How much charge puts NBe¹⁰⁺'s 1sσ level at −50?

An electron in ℝ³ has H = −½Δ − λ(7/r_A + 4/r_B) in atomic units, with A and B fixed 0.3 apart. 1sσ is the lowest level with axial angular momentum 0. We enclose the coupling λ at which its energy is −50.

Bounds are rounded outwards (lower ones down, upper ones up), and the denominator ⟨P·WP⟩ is rounded down. Gaps come from the printed bounds.

Put ξ = (r_A+r_B)/0.3, η = (r_B−r_A)/0.3 and ψ = e^(−1.5ξ)P(ξ,η). Times 2r_Ar_B, the equation becomes LP = λWP, with W = 3.3ξ + 0.9η ≥ 2.4 and
LP = −(ξ²−1)(P_ξξ − 3P_ξ) − 2ξ(P_ξ − 1.5P) − (1−η²)(P_ηη − 2.25P) + 2ηP_η.
L is symmetric for the weight e^(−3ξ), under which ξ and η are independent, with ⟨ξ⟩ = 4/3, ⟨ξ²⟩ = 17/9, ⟨ξ³⟩ = 26/9, ⟨ξ⁴⟩ = 131/27, ⟨η²⟩ = 1/3, ⟨η⁴⟩ = 1/5, ⟨η⁶⟩ = 1/7, ⟨η⁸⟩ = 1/9 and ⟨η¹⁰⟩ = 1/11.

λ is the lowest eigenvalue of this problem, and Temple's bound needs a floor ρ under the second. The values of 1/λ are the eigenvalues of the attraction relative to −½Δ + 50. For one charge Z they are (1/10)Z times 1 (once), 1/2, 1/3, …, from hydrogen's levels at m = 0. By Weyl's inequality, the sum's second is at most A's second plus B's first. So 1/λ₂ ≤ (7/10)(1/2) + (2/5)(1), and ρ = 4/3 will do. Adding the two top ones already gives λ ≥ 10/11.

L acts as
L(1) = 2.25 + 3ξ − 2.25η²,
L(η²) = −2 + 8.25η² + 3ξη² − 2.25η⁴,
L(η) = 4.25η + 3ξη − 2.25η³,
L(ξ) = −3 + 0.25ξ + 6ξ² − 2.25ξη²,
L(ξη³) = −6ξη − 3η³ + 12.25ξη³ + 6ξ²η³ − 2.25ξη⁵,
so P = 6 + ξ + 5η + 4η² + ξη³ has LP = 2.5 + 18.25ξ + 21.25η + 6ξ² + 9ξη + 19.5η² + 9.75ξη² − 14.25η³ + 12.25ξη³ − 9η⁴ + 6ξ²η³ − 2.25ξη⁵ and WP = 19.8ξ + 5.4η + 3.3ξ² + 17.4ξη + 4.5η² + 13.2ξη² + 3.6η³ + 3.3ξ²η³ + 0.9ξη⁴.
Then ⟨P·LP⟩/⟨P·WP⟩ ≈ 500.843/428.462, the mean, is between 1.1689 and 1.169, so λ ≤ 1.169. The residual f = LP − 1.17WP is
2.5 − 4.916ξ + 14.932η + 2.139ξ² − 11.358ξη + 14.235η² − 5.694ξη² − 18.462η³ + 12.25ξη³ − 9η⁴ + 2.139ξ²η³ − 1.053ξη⁴ − 2.25ξη⁵.
Averaged over η, f² is about 46.642 − 105.04ξ + 88.428ξ² − 33.352ξ³ + 5.2289ξ⁴, and its exact coefficients give ⟨f²⟩ ≤ 2.64. The variance is at most ⟨f²/W⟩/⟨P·WP⟩, and W ≥ 2.4 puts that under 2.64/(2.4×428.462) ≤ 0.00257. Temple's bound, mean − variance/(ρ − mean), is λ ≥ 1.1689 − 0.00257/(4/3 − 1.169) ≥ 1.153.

Goerisch's device recovers what W ≥ 2.4 wastes: for any polynomial w, ⟨f²/W⟩ ≤ 2⟨fw⟩ − ⟨Ww²⟩ + ⟨(f−Ww)²⟩/2.4. From 1.10 at w = 0, the best w of degrees (0,1) in ξ and η gives 1.07 (λ ≥ 1.1537), (1,2) gives 0.848 (λ ≥ 1.1568), (1,4) gives 0.548 (λ ≥ 1.1611), (2,6) gives 0.489 (λ ≥ 1.1619) and (4,8) gives 0.479 (λ ≥ 1.1620).

At w = 0, dropping any term but the 6 from 6 + ξ + 5η + 4η² + ξη³ leaves [0.72, 1.20] without 4η², [0.85, 1.22] without 5η, [1.116, 1.172] without ξ and [1.117, 1.172] without ξη³.

Lehmann's method maximizes Temple's bound over all P of given degrees in ξ and η, still with ρ = 4/3. The small w has the same degrees as P, and the large w, which the gap refers to, one more in ξ and two more in η. Each row raises whichever degree turns out to help more.
degrees | λ ≥ (small w) | λ ≥ (large w) | λ ≤ | gap/λ | time
(0,0) | 0.161 | 0.641 | 1.250 | 52% | 2 ms
(0,1) | 0.710 | 0.917 | 1.197 | 24% | 3 ms
(0,2) | 1.091 | 1.127 | 1.173 | 3.9% | 5 ms
(0,3) | 1.126 | 1.148 | 1.171 | 2.0% | 6 ms
(1,3) | 1.1630 | 1.1653 | 1.1685 | 0.27% | 20 ms
(1,4) | 1.16703 | 1.16770 | 1.16840 | 0.060% | 30 ms
(2,4) | 1.16813 | 1.16823 | 1.16837 | 0.012% | 60 ms
(2,5) | 1.168266 | 1.168313 | 1.168360 | 0.0040% | 90 ms
(3,5) | 1.1683445 | 1.1683508 | 1.1683580 | 0.00062% | 0.2 s

By scaling, charges 7 and 4 at the distance 0.3λ have the energy (−50)/λ². By the virial theorem, distance times energy falls as they part, so NBe¹⁰⁺ at 0.3 has 1sσ above (−50)/1.16835 ≥ −42.80.